Weighted Anderson clusters for the spin-(3/2, 1, 1) Heisenberg chain of edge-sharing pentagons

Each cell n ∈ ℤ has spins aₙ, bₙ and cₙ of lengths 3/2, 1 and 1 (ħ = 1), and

H = Σₙ [aₙ·bₙ₊₁ + 1.5 (bₙ·cₙ + cₙ·aₙ₊₁) + aₙ·bₙ].

Bound the ground-state energy per cell, e, by sharing each coupling among its copies in a finite cluster, equally and then optimally.

Gaps come from the printed, rounded bounds.

If the translates of K add up to H, then e is at least K's lowest level. All bounds are verified and rounded outwards. On the consecutive sites a₁, b₁, c₁, a₂, b₂ (written a₁…b₂), equal shares give

K = a₁·b₂ + (3/2) (b₁·c₁ + c₁·a₂) + (1/2) (a₁·b₁ + a₂·b₂).

The lowest sectors of K begin at −7.972 for total spin 0 (7 multiplets), −8.346 for 1 (18), −7.780 for 2 (21) and −5.670 for 3 (17). So e ≥ −8.346.

The lowest multiplet has ⟨a₁·b₁⟩ = −1.41 and ⟨a₂·b₂⟩ = −0.57. To first order, moving part of a positive coupling to a copy with a higher mean raises the level. Optimizing and rounding gives

K = a₁·b₂ + 1.5 b₁·c₁ + 1.5 c₁·a₂ + 0.3 a₁·b₁ + 0.7 a₂·b₂.

The lowest sectors of K begin at −7.804 for total spin 0, −8.271 for 1, −8.221 for 2 and −5.920 for 3. So e ≥ −8.271.

Matrix-product states of bond dimension χ give e ≤ −6.873 (χ = 2), −7.174 (χ = 4), −7.318 (χ = 8), −7.367 (χ = 16), −7.389 (χ = 32) and −7.395 (χ = 48). For 6 of the 8 clusters tried, picked by their results, the table has the lower bound with equal shares, that level's total spin, and the bound with optimized shares. A gap is the distance to −7.395 as a fraction of |e| ≈ 7.395.

cluster | spins | states | equal shares | total spin | gap | optimized | gap | time
a₁…b₂ | 5 | 432 | −8.346 | 1 | 13% | −8.271 | 12% | 0.04 s
a₁…c₂ | 6 | 1296 | −8.342 | 1 | 13% | −8.094 | 9.5% | 0.06 s
b₁…b₃ | 7 | 3888 | −8.237 | 1 | 11% | −8.102 | 9.6% | 0.1 s
c₁…c₃ | 7 | 3888 | −8.091 | 1 | 9.4% | −7.966 | 7.7% | 0.1 s
a₁…a₃ | 7 | 5184 | −8.262 | ½ | 12% | −8.091 | 9.4% | 0.2 s
a₁…b₃ | 8 | 15552 | −8.136 | ½ | 10% | −7.830 | 5.9% | 0.4 s

So −7.830 ≤ e ≤ −7.395. The lower bound comes from the row a₁…b₃, by a separate certificate that is not printed. On a₁…c₂ optimizing gains 0.248. With the rest kept equal, reweighting bₙ·cₙ alone recovers 89% of the unrounded gain; aₙ·bₙ alone, 77% (separate gains need not add up).

On a₁…b₃, the rounded shares below, listed from left to right, prove e ≥ −7.831. This cluster's −7.830 in the table above uses the shares before rounding. At the optimum, some state of the lowest level gives all copies of a term one mean. The means are uncertified.

term | copies' means at equal shares | new shares | common mean at the optimum | trial state
aₙ·bₙ₊₁ | −2.20, −2.10 | 0.51, 0.49 | −1.881 | −1.573
bₙ·cₙ | −1.25, −1.17 | 0.63, 0.87 | −1.181 | −1.152
cₙ·aₙ₊₁ | −2.09, −2.17 | 0.97, 0.53 | −2.097 | −2.053
aₙ·bₙ | −1.79, 0.38, −1.53 | 0.14, 0.61, 0.25 | −1.033 | −1.014

With coupling J on aₙ·bₙ₊₁ and aₙ·bₙ, the cluster a₁…b₂ has these rounded best shares. The upper bounds use χ ≤ 16.

J | equal-share bound | shares of aₙ·bₙ | e ≥ | e ≤
0.25 | −5.966 | 0.09, 0.16 | −5.942 | −5.661
0.5 | −6.727 | 0.17, 0.33 | −6.680 | −6.176
1.5 | −10.049 | 0.5, 1 | −9.968 | −8.712
2 | −11.799 | 0.75, 1.25 | −11.720 | −10.197